Order of two Bloch levels at k = (0, 1/2, 1) in a rhombohedral lattice with space group R3̄c

A particle in the infinite continuum has H = −∇² + V, with

V = 0.6 C₁ + C₂
C₁ = cos(2x + 2z) + cos(2y − 2z) + cos(2x − 2y − 2z)
C₂ = [sin(2x − y) − sin(x − 2y) − sin(x + y)] sin 3z

The coordinates are the phases bᵢ·r of the conventional cell's reciprocal basis, so ∇² = ∂x² + ∂x∂y + ∂y² + 0.25∂z², with energies in units of ħ²b₁²/2m. Reciprocal vectors G = (h, j, l) have integer entries with j + l − h divisible by 3, and |G|² = h² + hj + j² + 0.25l².

At Bloch vector k = (0, 1/2, 1), sector A is even under (x, y, z) → (−x, −y, −z), and odd under (−x + y, y, z + π). Sector B is odd under (−x + y, y, z + π) and (−x, −y, −z). Bound their lowest levels, E_A and E_B, and Δ = E_B − E_A.

Bounds are rounded outwards (lower ones down, upper ones up), and each term in a sum's upper bound is rounded up. Percentages, and bounds on Δ for this V, come from the printed numbers.

Term by term V ≥ −(0.6×3 + 1×3) = −4.8, and subdividing the cell proves V ≥ v = −3.1.

Sector A has symmetrized waves of kinetic energy 0.5, 2, 2.75, …, of which eleven are needed.

function | kinetic energy t | mean square
f₁ = cos(y/2 + z) | 0.5 | 1/2
f₂ = cos(x − 3y/2 − 2z) − cos(x + y/2 + 2z) | 2.75 | 1
f₃ = cos(2x − 3y/2 − z) + cos(2x − y/2 + z) | 3.5 | 1
f₄ = cos(2x − 3y/2 + 2z) − cos(2x − y/2 − 2z) | 4.25 | 1
f₅ = cos(3y/2 − 3z) | 4.5 | 1/2
f₆ = cos(x − 5y/2 + 2z) − cos(x + 3y/2 − 2z) | 5.75 | 1
f₇ = cos(x − 3y/2 + 4z) − cos(x + y/2 − 4z) | 5.75 | 1
f₈ = cos(5y/2 − z) | 6.5 | 1/2
f₉ = cos(2x − 3y/2 − 4z) − cos(2x − y/2 + 4z) | 7.25 | 1
f₁₀ = cos(2x − 5y/2 − 3z) + cos(2x + y/2 + 3z) | 7.5 | 1
f₁₁ = cos(x − 5y/2 − 4z) − cos(x + 3y/2 + 4z) | 8.75 | 1

C₁f₁ = (1/2) f₃ + (1/2) f₅ + (1/2) f₈ + (1/2) f₁₀
C₂f₁ = −(1/4) f₂ − (1/4) f₄ + (1/4) f₆ + (1/4) f₇ + (1/4) f₉ − (1/4) f₁₁
Vf₁ = −0.25 f₂ + 0.3 f₃ − 0.25 f₄ + 0.3 f₅ + 0.25 f₆ + 0.25 f₇ + 0.3 f₈ + 0.25 f₉ + 0.3 f₁₀ − 0.25 f₁₁

So f₁ has energy θ = 0.5, and squared couplings (after normalization) w₂ = 0.25²×2 = 0.125, w₃ = 0.3²×2 = 0.18, w₄ = 0.25²×2 = 0.125, w₅ = 0.3² = 0.09, w₆ = 0.25²×2 = 0.125, w₇ = 0.25²×2 = 0.125, w₈ = 0.3² = 0.09, w₉ = 0.25²×2 = 0.125, w₁₀ = 0.3²×2 = 0.18 and w₁₁ = 0.25²×2 = 0.125. W = V − v is nonnegative with mean 3.1 in f₁, so Cauchy–Schwarz gives W ≥ |Wf₁⟩⟨Wf₁|/⟨f₁, Wf₁⟩ (Aronszajn). This rank-one term lifts the lowest level of −∇² + v from −2.6 to at least E, for any E between that and the next level, −1.1, at which Σ w/(t + v − E) ≤ 3.1²/(E + 2.6) − 3.1. At E = −1.11 the left side is 0.125/0.76 + 0.18/1.51 + 0.125/2.26 + 0.09/2.51 + 0.25/3.76 + 0.09/4.51 + 0.125/5.26 + 0.18/5.51 + 0.125/6.76 ≤ 0.165 + 0.120 + 0.056 + 0.036 + 0.067 + 0.020 + 0.024 + 0.033 + 0.019 = 0.540 and the right is at least 3.349, so E_A ≥ −1.11. V averages 0 in f₃, so f₁ + u f₃ has energy (0.5 + 1.2 u + 7 u²)/(1 + 2 u²), and u = −0.098 gives E_A ≤ 0.45.

Sector B starts at t = 0.5, 0.75, 2, …, of which eleven are needed.

function | t | mean square
g₁ = sin(y/2 + z) | 0.5 | 1/2
g₂ = sin(x − 3y/2 − 2z) + sin(x + y/2 + 2z) | 2.75 | 1
g₃ = sin(2x − 3y/2 − z) − sin(2x − y/2 + z) | 3.5 | 1
g₄ = sin(2x − 3y/2 + 2z) + sin(2x − y/2 − 2z) | 4.25 | 1
g₅ = sin(3y/2 − 3z) | 4.5 | 1/2
g₆ = sin(x − 5y/2 + 2z) + sin(x + 3y/2 − 2z) | 5.75 | 1
g₇ = sin(x − 3y/2 + 4z) + sin(x + y/2 − 4z) | 5.75 | 1
g₈ = sin(5y/2 − z) | 6.5 | 1/2
g₉ = sin(2x − 3y/2 − 4z) + sin(2x − y/2 + 4z) | 7.25 | 1
g₁₀ = sin(2x − 5y/2 − 3z) − sin(2x + y/2 + 3z) | 7.5 | 1
g₁₁ = sin(x − 5y/2 − 4z) + sin(x + 3y/2 + 4z) | 8.75 | 1

C₁g₁ = (1/2) g₃ − (1/2) g₅ + (1/2) g₈ − (1/2) g₁₀
C₂g₁ = −(1/4) g₂ + (1/4) g₄ − (1/4) g₆ + (1/4) g₇ − (1/4) g₉ + (1/4) g₁₁
Vg₁ = −0.25 g₂ + 0.3 g₃ + 0.25 g₄ − 0.3 g₅ − 0.25 g₆ + 0.25 g₇ + 0.3 g₈ − 0.25 g₉ − 0.3 g₁₀ + 0.25 g₁₁

Here θ = 0.5, and w₂ = 0.25²×2 = 0.125, w₃ = 0.3²×2 = 0.18, w₄ = 0.25²×2 = 0.125, w₅ = 0.3² = 0.09, w₆ = 0.25²×2 = 0.125, w₇ = 0.25²×2 = 0.125, w₈ = 0.3² = 0.09, w₉ = 0.25²×2 = 0.125, w₁₀ = 0.3²×2 = 0.18 and w₁₁ = 0.25²×2 = 0.125. Now W has mean 3.1, and E = −2.36 lies between −2.6 and −2.35. The sum is 0.125/2.01 + 0.18/2.76 + 0.125/3.51 + 0.09/3.76 + 0.25/5.01 + 0.09/5.76 + 0.125/6.51 + 0.18/6.76 + 0.125/8.01 ≤ 0.063 + 0.066 + 0.036 + 0.024 + 0.050 + 0.016 + 0.020 + 0.027 + 0.016 = 0.318, against 3.1²/0.24 − 3.1 ≥ 36.941, so E_B ≥ −2.36. V averages 0 in g₃, so g₁ + u g₃ has energy (0.5 + 1.2 u + 7 u²)/(1 + 2 u²), and u = −0.098 gives E_B ≤ 0.45.

So far −2.81 ≤ Δ ≤ 1.56, which leaves the order open. Now let P project on a sector's n functions of least kinetic energy, listed above or not. Ritz's upper bound ignores the rest. Schur's lower bound keeps the couplings to them, but lowers V to −3.1 among them. Aronszajn's lowers W = V + 3.1 ≥ 0 to WP(PWP)⁻¹PW, and also bounds the second level, which Temple's inequality needs.

sector | n | Ritz (upper) | Schur | Aronszajn | Temple | (upper − best lower)/splitting | time
A | 1 | 0.50 | −1.11 | −1.11 | no bound | 6817% | 4 ms
A | 3 | 0.45 | −0.24 | −0.15 | no bound | 2540% | 4 ms
A | 8 | 0.33 | 0.09 | 0.11 | −0.29 | 931% | 4 ms
A | 19 | 0.222 | 0.178 | 0.181 | 0.074 | 174% | 5 ms
A | 44 | 0.1945 | 0.1919 | 0.1920 | 0.1760 | 11% | 8 ms
A | 99 | 0.192473 | 0.192406 | 0.192407 | 0.191640 | 0.28% | 24 ms
A | 218 | 0.19241419 | 0.19241401 | 0.19241401 | 0.19241018 | 0.00076% | 87 ms
B | 1 | 0.50 | −2.36 | −2.36 | no bound | 1.2×10⁴% | 3 ms
B | 3 | 0.50 | −0.71 | −0.57 | no bound | 4530% | 3 ms
B | 7 | 0.36 | 0.00 | 0.07 | no bound | 1228% | 3 ms
B | 16 | 0.277 | 0.174 | 0.181 | −6.144 | 406% | 3 ms
B | 39 | 0.2190 | 0.2153 | 0.2154 | −0.0666 | 15% | 6 ms
B | 87 | 0.21617 | 0.21601 | 0.21601 | 0.19642 | 0.68% | 17 ms
B | 193 | 0.21603258 | 0.21603208 | 0.21603209 | 0.21591506 | 0.0021% | 67 ms
B | 317 | 0.21603213 | 0.21603212 | 0.21603212 | 0.21603151 | 4.2×10⁻⁵% | 0.2 s

Hence 0.02361793 ≤ Δ ≤ 0.02361812, and A is lower. Among all the levels at this k (uncertified), E_A is band 1 and E_B is band 2.

First-order perturbation theory gives Δ = 0, missing the splitting. Second order gives 0.5 − 0.125/2.25 − 0.18/3 − 0.125/3.75 − 0.09/4 − 0.25/5.25 − 0.09/6 − 0.125/6.75 − 0.18/7 − 0.125/8.25 ≈ 0.2066 for A, which is provably too high, by about 60% of |Δ|. For B it gives 0.5 − 0.125/2.25 − 0.18/3 − 0.125/3.75 − 0.09/4 − 0.25/5.25 − 0.09/6 − 0.125/6.75 − 0.18/7 − 0.125/8.25 ≈ 0.2066, which is provably too low, by about 40% of |Δ|.

By Hellmann–Feynman, ⟨C⟩ is a level's slope in that term's amplitude. Every term has mean 0 in f₁ and g₁. The means in the converged states are uncertified.

term | mean in state A | in state B
C₁ | −0.41 | −0.37
C₂ | −0.38 | −0.34

Removing any one term leaves a proved |Δ| ≤ 0.000001.